Charge transfer with three strictly correlated electrons on 5 sites of a square lattice

A finite lattice model has three electrons, at most one per site. The sites are A (2,0), B (3,0), C (0,1), D (1,1), E (2,1):

      A B
  C D E

The Coulomb pair energy 120/r is rounded to w = 120, 85, 60, 54, 38 at squared distances r² = 1, 2, 4, 5, 10. For 0 ≤ x ≤ 0.65 the mean occupations are ρ = A 0.35 + x, B 0.2 + x, C 1 − x, D 1 − x, E 0.45. A plan is a mixture of configurations (lists of occupied sites) with these means, and V(x) is the least mean repulsion of any plan.

The pair energies are
    B  C   D   E
A 120 54  85 120
B     38  54  85
C        120  60
D            120

Lower bounds. For a potential u on the sites, let c be the least of repulsion minus summed u over the 10 configurations. Averaging over a plan gives V(x) ≥ c + Σ u_i ρ_i(x), a line of slope u_A + u_B − u_C − u_D. Each u below is optimal at the stated x, and a configuration that attains c is in brackets.
1. At x = 0, u = (47, 0, 41, 117, 88) has c = 259 − 205 = 54 (ACD) and Σuρ = 214.05 − 111x, so V ≥ 268.05 − 111x.
2. At x = 0.65, u = (142, 91, 0, 47, 113) has c = 212 − 233 = −21 (ABC) and Σuρ = 165.75 + 186x, so V ≥ 144.75 + 186x.
3. Lines 1 and 2 cross at x ≈ 0.42, where u = (51, 0, 0, 76, 51) has c = 259 − 127 = 132 (ABD) and Σuρ = 116.8 − 25x, so V ≥ 248.8 − 25x.
4. Lines 1 and 3 cross at x ≈ 0.22, where u = (51, 0, 41, 117, 92) has c = 259 − 209 = 50 (ACD) and Σuρ = 217.25 − 107x, so V ≥ 267.25 − 107x.
5. Lines 2 and 3 cross at x ≈ 0.49, where u = (51, 0, 0, 47, 22) has c = 212 − 51 = 161 (ABC) and Σuρ = 74.75 + 4x, so V ≥ 235.75 + 4x.

Upper bounds. At both ends, and wherever the highest line changes, a plan attains it:
x = 0: 0.45 CDE + 0.35 ACD + 0.2 BCD costs 0.45·300 + 0.35·259 + 0.2·212 = 268.05.
Lines 1 and 4, x = 0.8/4 = 0.2: 0.55 ACD + 0.2 BCE + 0.2 BDE + 0.05 CDE costs 0.55·259 + 0.2·183 + 0.2·259 + 0.05·300 = 245.85.
Lines 4 and 3, x = 18.45/82 = 0.225: 0.55 ACD + 0.225 BDE + 0.2 BCE + 0.025 ACE costs 0.55·259 + 0.225·259 + 0.2·183 + 0.025·234 = 243.175.
Lines 3 and 5, x = 13.05/29 = 0.45: 0.45 ABD + 0.25 ACE + 0.2 BCE + 0.1 ACD costs 0.45·259 + 0.25·234 + 0.2·183 + 0.1·259 = 237.55.
Lines 5 and 2, x = 91/182 = 0.5: 0.5 ABD + 0.3 ACE + 0.15 BCE + 0.05 ABC costs 0.5·259 + 0.3·234 + 0.15·183 + 0.05·212 = 237.75.
x = 0.65: 0.35 ABD + 0.3 ABE + 0.2 ABC + 0.15 ACE costs 0.35·259 + 0.3·325 + 0.2·212 + 0.15·234 = 265.65.
Mixing neighbouring plans attains it in between, so V is exact throughout. Its greatest sag below its end-to-end chord is 28.84, and relative to that the largest gap was 57% with 2 lines and 4.3% with 3 or 4.

At a kink two potentials are optimal, so their difference stops a combination of counts n from fluctuating:
x | slope | in every optimal plan
0.2 | −111 → −107 | n(AE) = 1
0.225 | −107 → −25 | n(AB) = 1
0.45 | −25 → 4 | n(DE) = 1
0.5 | 4 → 186 | n(CD) = 1
For any bias b between 4 and 186, V(x) − bx is least at x = 0.5.